O(5) quantum rotors on the stacked triangular lattice

Each site of the infinite stacked triangular lattice (triangular layers directly above one another) has a unit vector n with 5 components, whose squared angular momentum L² has levels l(l + 3). A site has 6 in-plane bonds and 2 interlayer bonds.
H = ½ Σ L_i² − 8 Σ_in-plane n_i·n_j − 2 Σ_interlayer n_i·n_j.
Bound the ground-state energy per site, e.

Bounds are rounded outwards (lower ones down, upper ones up). Gaps come from the printed bounds.

Write the coupling as −26n·γn, where the matrix γ has 2/13 on in-plane bonds and 1/26 on interlayer bonds. Then −1 ≤ γ ≤ 1, and dropping L² gives e ≥ −26. Next give each bond the share |γ_ij| of its ends' kinetic energy. Its ground state is rotation invariant, and there it is |γ_ij| times the pendulum L² − 52 cos θ, with cos θ = n_i·n_j, which is tridiagonal on the zonal harmonics C_l, since cos θ C_l = ((l + 3)C_(l+1) + l C_(l−1))/(2l + 3). Its off-diagonal entries are negative, so putting any positive numbers in place of the C_l bounds it by the least ratio of a row's value to its C_l. Successive ratios C_l/C_(l−1) = 0.656, 0.535, 0.439, 0.364, 0.305, 0.264, 0.292, 1, 1, … give at least −34.12. The shares add up to ½ per site, so e ≥ −17.060.

Completing a square gives L_i² ≥ div F_i − F_i² for any tangent field F_i. For a matrix B = b(γ), let F_i be the part of (Bn)_i tangent to the sphere, and s = n_i·(Bn)_i. Then L_i² ≥ 4(B_ii − s) + s² − (Bn)_i², and s² − 4s ≥ −4. What is left of H is a quadratic form in unit vectors, which its extreme eigenvalue bounds, so
e ≥ 2 tr b − 2 − ½ max(b² + 52γ),
with the trace taken per site and the maximum over −1 ≤ γ ≤ 1. Closed walks, with steps u = 2/13 and v = 1/26, give tr γ² = 6u² + 2v² = 49/338, tr γ³ = 12u³ = 96/2197, tr γ⁴ = 90u⁴ + 72u²v² + 6v⁴ ≈ 0.0530, tr γ⁵ = 360u⁵ + 240u³v² ≈ 0.0323 and tr γ⁶ = 2040u⁶ + 2700u⁴v² + 540u²v⁴ + 20v⁶ ≈ 0.0293, while tr γ = 0.
b = 5.69 − 4.57γ has tr b = 5.69 and b² + 52γ = 32.3761 − 0.0066γ + 20.8849γ² ≤ 53.268, so e ≥ −17.254.
b = 7.18 − 4.14γ − 2.7γ² has tr b ≈ 6.78858 and b² + 52γ = 51.5524 − 7.4504γ − 21.6324γ² + 22.356γ³ + 7.29γ⁴ ≤ 52.116, so e ≥ −14.481.
b = 7.21 − 3.72γ − 2γ² − 1.27γ³ has tr b ≈ 6.86457 and b² + 52γ = 51.9841 − 1.6424γ − 15.0016γ² − 3.4334γ³ + 13.4488γ⁴ + 5.08γ⁵ + 1.6129γ⁶ ≤ 52.049, so e ≥ −14.296.
The spherical model's b = √(52 − 52γ) has tr b ≥ 7.0240 by Gauss quadrature, so e ≥ −13.952, which is the spin-wave energy less 2.

From above, independent rotors with |ψ|² = exp(κ cos θ) have ⟨cos θ⟩ = m(κ) = I_(5/2)(κ)/I_(3/2)(κ) and energy ½κm − 26m². At κ = 13, m = 0.85256 and e ≤ −13.356. If |ψ|² is the distribution of the directions of correlated Gaussian vectors, the bound is only −11.734.

The table collects the lower bounds, by the degree of b. Gaps to −13.356 are relative to the best trial state's zero-point energy, −13.356 + 26 = 12.644.
method | e ≥ | gap | seconds
single bonds | −17.060 | 29% | –
degree 1 | −17.254 | 31% | 0.005
degree 2 | −14.481 | 8.9% | 0.009
degree 3 | −14.296 | 7.4% | 0.01
degree 5 | −14.036 | 5.4% | 0.02
degree 8 | −13.967 | 4.8% | 0.1
square root | −13.952 | 4.7% | 0.1
So −13.952 ≤ e ≤ −13.356. Second-order perturbation theory gives −(3 × 64 + 4)/20 ≈ −9.800, above a trial state. Spin waves give −26 + 2 × 7.024 ≈ −11.95, above a trial state.

With N components, the coupling scaled as N(N − 1), and the better lower bound's gap relative to the size of the upper bound:
N | factor | e ≥ (bonds) | e ≥ (square root) | e ≤ | state | gap
2 | 0.1 | −1.829 | −1.615 | −1.520 | product | 6.3%
3 | 0.3 | −5.269 | −4.453 | −4.233 | product | 5.2%
9 | 3.6 | −60.36 | −48.30 | −46.44 | product | 4.0%
16 | 12 | −199.35 | −157.64 | −151.97 | product | 3.7%
32 | 49.6 | −818.66 | −642.97 | −627.04 | Gaussian | 2.5%